Bounds on the magnetization of the t–J model on a branched chain with four sites per cell at n = 3/4

Spin-½ electrons move on an infinite one-dimensional lattice with sites A, B, C and D in each cell, and the operators c are projected so that no site is doubly occupied. Each cell's bonds, with the far end's cell offset in brackets, are of two types:
  α: A–B, B–C
  β: B–D, B–D(1)
Coordination numbers are 1 for A and C, 4 for B, and 2 for D.

  H = Σ_bonds [−t T_ij + J(S_i·S_j − (1/4) n_i n_j)],

with T_ij = Σ_σ (c†_iσ c_jσ + h.c.), n_i = n_i↑ + n_i↓ and S_i the spin at i. Here t = 1 and J = 1. There are n = 3/4 electrons per site, or 3 per cell. Let m be twice the total Sᶻ per site, and e(m) the lowest energy per site at that m. How large can m be in a ground state, with and without a field term −b m?

Bounds are rounded outwards (lower ones down, upper ones up), the lines' intercepts down and trial values Φ up; a tiny safety margin can shift even round values. Percentages come from the printed numbers, and the percentage of saturation is rounded up.

Lower bounds come from Anderson's argument. In a symmetry-averaged state equivalent terms have equal means, so one cell of H − μ Σ n_i − 2bSᶻ has the same mean as any cluster operator h with the same total coefficient for each type of term. That mean is at least the lowest level of h over all particle numbers. The equivalent sites are A ~ C. The coefficients are optimized on the sites A0 B0 C0 D0 D1, and then on A0 B0 C0 D0 A1 B1 C1 D1 B2 D2, there with T_ij and S_i·S_j allowed on further pairs, in 25 s a point. Sites are named by position, so B1 is site B of cell 1. Upper bounds are from matrix-product states of bond dimension up to 56. The gap between the two is given relative to the energy 0.5611 that the lowest trial state gains over uncorrelated sites, filled at random. These have energy −0.1406.

At m = 1/12, with sites numbered from 1 as listed, the coefficients on five sites, at μ = 0.08 and b = 0, round to
  h = −2(T_12 + T_23)/2 − 2(T_24 + T_25)/2 + 2(S_1·S_2 + S_2·S_3)/2 + 2(S_2·S_4 + S_2·S_5)/2 − 0.5(n_1 n_2 + n_2 n_3)/2 − 0.5(n_2 n_4 + n_2 n_5)/2 − 0.16(n_1 + n_3)/2 − 0.08 n_2 − 0.08(n_4 + n_5)/2.
With 0, 1, 2, … electrons the lowest levels are about 0.00, −2.07, −3.132, −3.134, −3.140, −2.82. The proved minimum gives e ≥ [−3.1398 + 0.08 × 3]/4 ≥ −0.7250. A separate certificate, not shown, has less rounded coefficients, and its own minimum over all particle numbers gives −0.7246.

At m = 7/12, the coefficients on five sites, at μ = −0.456 and b = 0.593, round to
  h = −2(T_12 + T_23)/2 − 2(T_24 + T_25)/2 + 2(S_1·S_2 + S_2·S_3)/2 + 2(S_2·S_4 + S_2·S_5)/2 − 0.5(n_1 n_2 + n_2 n_3)/2 − 0.5(n_2 n_4 + n_2 n_5)/2 + 0.912(n_1 + n_3)/2 + 0.456 n_2 + 0.456(n_4 + n_5)/2 − 2.372(Sᶻ_1 + Sᶻ_3)/2 − 1.186 Sᶻ_2 − 1.186(Sᶻ_4 + Sᶻ_5)/2.
The levels are about 0.00, −2.12, −2.31, −2.428, −2.428, −1.94. The proved minimum gives e ≥ [−2.4285 − 0.456 × 3 + 0.593 × 7/3]/4 ≥ −0.6033.

The table's other lower bounds, including all those on 10 sites, come from separate certificates that are not shown. Unless stated otherwise, what follows uses the better lower bound in each row. Full polarization is m = 3/4. Each certificate holds at every m, as a line of slope b below e(m).
m | lower bound, 5 sites | lower bound, 10 sites | upper bound | gap | the better bound's line
0 | −0.7248 | −0.7063 | −0.7017 | 0.82% | −0.7063
1/12 | −0.7246 | −0.7061 | −0.7007 | 0.96% | −0.7068 + 0.008m
1/4 | −0.7196 | −0.7026 | −0.6951 | 1.3% | −0.7164 + 0.055m
5/12 | −0.7021 | −0.6666 | −0.6550 | 2.1% | −0.8204 + 0.369m
1/2 | −0.6527 | −0.6323 | −0.6252 | 1.3% | −0.8683 + 0.472m
7/12 | −0.6033 | −0.5893 | −0.5837 | 1.0% | −0.9224 + 0.571m
3/4 | −0.5001 | −0.4929 | −0.4916 | 0.23% | –
At full polarization any large enough b will do, so no line is listed.

Without a field, no line may lie above a trial energy at the ground state's m. Here the state with m = 0 reaches −0.7017, so m ≤ (−0.7017 + 0.7164)/0.055 ≤ 0.27. That is 36% of saturation at most. By convexity and spin reversal e(0) is the minimum, so full polarization costs at least −0.4929 + 0.7017 = 0.2088 and at most −0.4916 + 0.7063 = 0.2147 per site. To beat the state with m = 7/12, saturation needs b ≥ (−0.4929 + 0.5837)/(1/6) ≥ 0.544.

In a field, m minimizes e − bm. A line a + sm and a trial value Φ of e − bm then require a + (s − b)m ≤ Φ.
  At b = 0.12 the state with m = 1/4 reaches −0.7251, so m ≥ (−0.7251 + 0.7068)/(0.008 − 0.12) ≥ 0.16 and m ≤ (−0.7251 + 0.8204)/(0.369 − 0.12) ≤ 0.39.
  At b = 0.22 the state with m = 1/4 reaches −0.7501, so m ≥ (−0.7501 + 0.7068)/(0.008 − 0.22) ≥ 0.20 and m ≤ (−0.7501 + 0.8683)/(0.472 − 0.22) ≤ 0.47.
  At b = 0.34 the state with m = 5/12 reaches −0.7966, so m ≥ (−0.7966 + 0.7164)/(0.055 − 0.34) ≥ 0.28 and m ≤ (−0.7966 + 0.8683)/(0.472 − 0.34) ≤ 0.55.
  At b = 0.46 the state with m = 1/2 reaches −0.8552, so m ≥ (−0.8552 + 0.8204)/(0.369 − 0.46) ≥ 0.38 and m ≤ (−0.8552 + 0.9224)/(0.571 − 0.46) ≤ 0.61.

Convexity also brackets the field that holds a given m between chords (lower limits under 0.01 are left out):
  m = 1/12: b ≤ (−0.6951 + 0.7061)/(1/6) ≤ 0.07
  m = 1/4: b ≤ (−0.6550 + 0.7026)/(1/6) ≤ 0.29
  m = 5/12: b ≥ (−0.6666 + 0.6951)/(1/6) ≥ 0.17 and b ≤ (−0.6252 + 0.6666)/(1/12) ≤ 0.50
  m = 1/2: b ≥ (−0.6323 + 0.6550)/(1/12) ≥ 0.27 and b ≤ (−0.4916 + 0.6323)/0.25 ≤ 0.57
  m = 7/12: b ≥ (−0.5893 + 0.6252)/(1/12) ≥ 0.43 and b ≤ (−0.4916 + 0.5893)/(1/6) ≤ 0.59